Bazley's bounds for two anyons with statistics parameter 1/5 in a trap, with dipolar repulsion

Two anyons in a plane gain the phase exp(iπα), α = 1/5, on exchange, and their wavefunction vanishes at contact. They have H = ½(p₁² + p₂² + r₁² + r₂²) + V in oscillator units, with V = 30/r³ at distance r. E is the lowest level with relative angular momentum −2 + α and an unexcited centre of mass.

Bounds are rounded outwards (lower ones down, upper ones up). Gaps and other percentages come from the printed numbers.

Write the state as f(r) times the free r^(9/5) exp(−r²/4). On f, H = 19/5 + K + V, and means ⟨…⟩ have the weight r^(23/5) exp(−r²/2). Here Krᵏ = k rᵏ − k(k + 18/5) rᵏ⁻², so Kr² = −56/5 + 2r². ⟨Krᵏ⟩ = 0 and ⟨r⟩ = μ = √2 Γ(33/10)/Γ(14/5) ≈ 2.263629 give ⟨r⁻³⟩ = (25/299)μ, ⟨r⁻¹⟩ = (5/23)μ, ⟨r²⟩ = 28/5, ⟨r³⟩ = (33/5)μ, ⟨r⁴⟩ = 1064/25, ⟨r⁵⟩ = (1419/25)μ and ⟨r⁷⟩ = (75207/125)μ.

K has eigenfunctions f₀ = 1 and f₁ = 1 − (5/28)r², at 0 and 2, and ⟨f₁²⟩ = ⟨1 − (5/14)r² + (25/784)r⁴⟩ = 1 − 2 + 19/14 = 5/14. If P projects on the first n, Schwarz's inequality gives Bazley's V ≥ P(PV⁻¹P)⁻¹P. K plus this smaller operator is an n × n matrix with all other levels untouched, so its levels are lower bounds. V⁻¹ = r³/30 needs
⟨f₀|r³|f₀⟩ = ⟨r³⟩ = (33/5)μ
⟨f₀|r³|f₁⟩ = ⟨r³ − (5/28)r⁵⟩ = (33/5)μ − (1419/140)μ = −(99/28)μ
⟨f₁|r³|f₁⟩ = ⟨r³ − (5/14)r⁵ + (25/784)r⁷⟩ = (33/5)μ − (1419/70)μ + (75207/3920)μ = (4323/784)μ.
Normalized, V⁻¹ ≈ [[0.4980, −0.4464], [−0.4464, 1.165]], which is inverted before rounding.
n = 1 gives the level 30/((33/5)μ) ≈ 2.008, but f₁ stays at 2, so only E − 19/5 ≥ 2.
For n = 2, inverting and adding K gives [[3.05876, 1.17212], [1.17212, 3.30756]], with lowest eigenvalue 3.18316 − √(0.1244² + 1.17212²) ≈ 2.004 < 4, so E − 19/5 ≥ 2.004.

From above, ⟨1/r³ − (5/28)/r⟩ = (25/299)μ − (25/644)μ = (375/8372)μ and ⟨1/r³ − (5/14)/r + (25/784)r⟩ = (25/299)μ − (25/322)μ + (25/784)μ = (8875/234416)μ give the Ritz matrix [[5.678, 5.090], [5.090, 9.199]], with lowest eigenvalue 7.4385 − √(1.7605² + 5.090²) ≈ 2.053. Here are the bounds on E − 19/5, with gaps relative to V's shift of this level, about 2.02.
n | lower | upper | gap
1 | 2.000 | 5.678 | 182%
2 | 2.004 | 2.053 | 2.4%
4 | 2.0145 | 2.0222 | 0.38%
8 | 2.01784 | 2.01831 | 0.023%
16 | 2.0181458 | 2.0181519 | 0.00030%
32 | 2.01815115 | 2.01815132 | 8.4×10⁻⁶%
The last step divides the gap by 0.00030/(8.4×10⁻⁶) ≈ 36, and 29% of the rest is the lower bound's, measured from the middle of the final enclosure. Inner projections and Rayleigh–Ritz on 16 powers of r, odd ones included (0.10 s), give 2.0181511975 ≤ E − 19/5 ≤ 2.0181511995. Altogether 5.8181511975 ≤ E ≤ 5.8181511995.